Weighted Anderson clusters for a spin-(3/2, ½) Heisenberg strip with two sites, three triangles and one square per cell

Each cell n ∈ ℤ has spins aₙ and bₙ of lengths 3/2 and ½ (ħ = 1), and

H = Σₙ [aₙ·bₙ + bₙ·aₙ₊₁ + aₙ·aₙ₊₁ − 1.5 (aₙ·bₙ₊₁ + bₙ·aₙ₊₂)].

Bound the ground-state energy per cell, e, by sharing each coupling among its copies in a finite cluster, equally and then optimally.

Gaps come from the printed, rounded bounds.

If the translates of K add up to H, then e is at least K's lowest level. All bounds are verified and rounded outwards. On the consecutive sites a₁, b₁, a₂, b₂, a₃ (written a₁…a₃), equal shares give

K = (1/2) (a₁·b₁ + a₂·b₂ + b₁·a₂ + b₂·a₃ + a₁·a₂ + a₂·a₃) − (3/2) (a₁·b₂ + b₁·a₃).

The lowest sectors of K begin at −5.129 for total spin ½ (8 multiplets), −(7 + √13)/2 ≈ −5.303 for 3/2 (13), −5.25 for 5/2 (12) and −3.5 for 7/2 (8). So e ≥ −5.303.

The lowest multiplet has ⟨a₁·b₁⟩ = −0.10 and ⟨a₂·b₂⟩ = −0.64; ⟨b₁·a₂⟩ = −0.64 and ⟨b₂·a₃⟩ = −0.10. To first order, moving part of a positive coupling to a copy with a higher mean raises the level. Optimizing and rounding gives

K = 0.6 a₁·b₁ + 0.4 a₂·b₂ + 0.4 b₁·a₂ + 0.6 b₂·a₃ + 0.5 a₁·a₂ + 0.5 a₂·a₃ − 1.5 a₁·b₂ − 1.5 b₁·a₃.

The lowest sectors of K begin at −5.200 for total spin ½, −5.20302 for 3/2, −4.915 for 5/2 and −3.254 for 7/2. So e ≥ −5.204. This cluster's −5.202 in the table below uses the shares before rounding.

Matrix-product states of bond dimension χ give e ≤ −4.479 (χ = 2), −4.611 (χ = 4), −4.678 (χ = 8), −4.750 (χ = 16), −4.771 (χ = 32) and −4.777 (χ = 48). For 6 of the 10 clusters tried, picked by their results, the table has the lower bound with equal shares, that level's total spin, and the bound with optimized shares. A gap is the distance to −4.777 as a fraction of |e| ≈ 4.777.

cluster | spins | states | equal shares | total spin | gap | optimized | gap | time
a₁…a₃ | 5 | 256 | −5.303 | 3/2 | 11% | −5.202 | 8.9% | 0.03 s
a₁…b₃ | 6 | 512 | −5.577 | 1 | 17% | −5.200 | 8.9% | 0.09 s
a₁…a₄ | 7 | 2048 | −5.135 | 3/2 | 7.5% | −5.060 | 5.9% | 0.3 s
a₁…b₄ | 8 | 4096 | −5.334 | 1 | 12% | −5.007 | 4.8% | 0.8 s
b₁…b₅ | 9 | 8192 | −5.517 | ½ | 15% | −4.997 | 4.6% | 1 s
a₁…a₅ | 9 | 16384 | −5.068 | ½ | 6.1% | −4.980 | 4.2% | 2 s

So −4.980 ≤ e ≤ −4.777. The lower bound comes from the row a₁…a₅, by a separate certificate that is not printed. Optimized, a₁…a₄ already beats the −5.068 of nine spins with equal shares. On a₁…a₄ optimizing gains 0.075. With the rest kept equal, reweighting aₙ·bₙ, bₙ·aₙ₊₁ and aₙ·aₙ₊₁ alone recovers 99% of the unrounded gain; aₙ·bₙ₊₁ and bₙ·aₙ₊₂ alone, 66% (separate gains need not add up).

On a₁…a₅, the rounded shares below, listed from left to right, prove e ≥ −4.984. This cluster's −4.980 in the table above uses the shares before rounding. At the optimum, some state of the lowest level gives all copies of a term one mean. The means are uncertified.

term | copies' means at equal shares | new shares | common mean at the optimum | trial state
aₙ·bₙ | −0.10, −0.49, −0.38, −0.55 | 0.18, 0.4, 0.36, 0.06 | −0.419 | −0.391
bₙ·aₙ₊₁ | −0.55, −0.38, −0.49, −0.10 | 0.06, 0.36, 0.4, 0.18 | −0.419 | −0.391
aₙ·aₙ₊₁ | −2.57, −1.85, −1.85, −2.57 | 0.15, 0.35, 0.35, 0.15 | −2.064 | −2.036
aₙ·bₙ₊₁ | 0.68, 0.69, 0.73 | −0.37, −0.56, −0.57 | 0.692 | 0.653
bₙ·aₙ₊₂ | 0.73, 0.69, 0.68 | −0.57, −0.56, −0.37 | 0.692 | 0.653

Periodic rings have the uncertified energies per cell −3.8987 for 4 cells (above [−4.980, −4.777]) and −4.8603 for 5 (inside).

With coupling J on aₙ·bₙ₊₁ and bₙ·aₙ₊₂, the cluster a₁…a₃ has these rounded best shares. The upper bounds use χ ≤ 16.

J | equal-share bound | shares of aₙ·bₙ | bₙ·aₙ₊₁ | aₙ·aₙ₊₁ | e ≥ | e ≤
−0.375 | −3.698 | 0.53, 0.47 | 0.47, 0.53 | 0.5, 0.5 | −3.684 | −3.387
−0.75 | −4.215 | 0.57, 0.43 | 0.43, 0.57 | 0.5, 0.5 | −4.164 | −3.796
−2.25 | −6.413 | 0.6, 0.4 | 0.4, 0.6 | 0.5, 0.5 | −6.299 | −5.740
−3 | −7.529 | 0.62, 0.38 | 0.38, 0.62 | 0.5, 0.5 | −7.392 | −6.811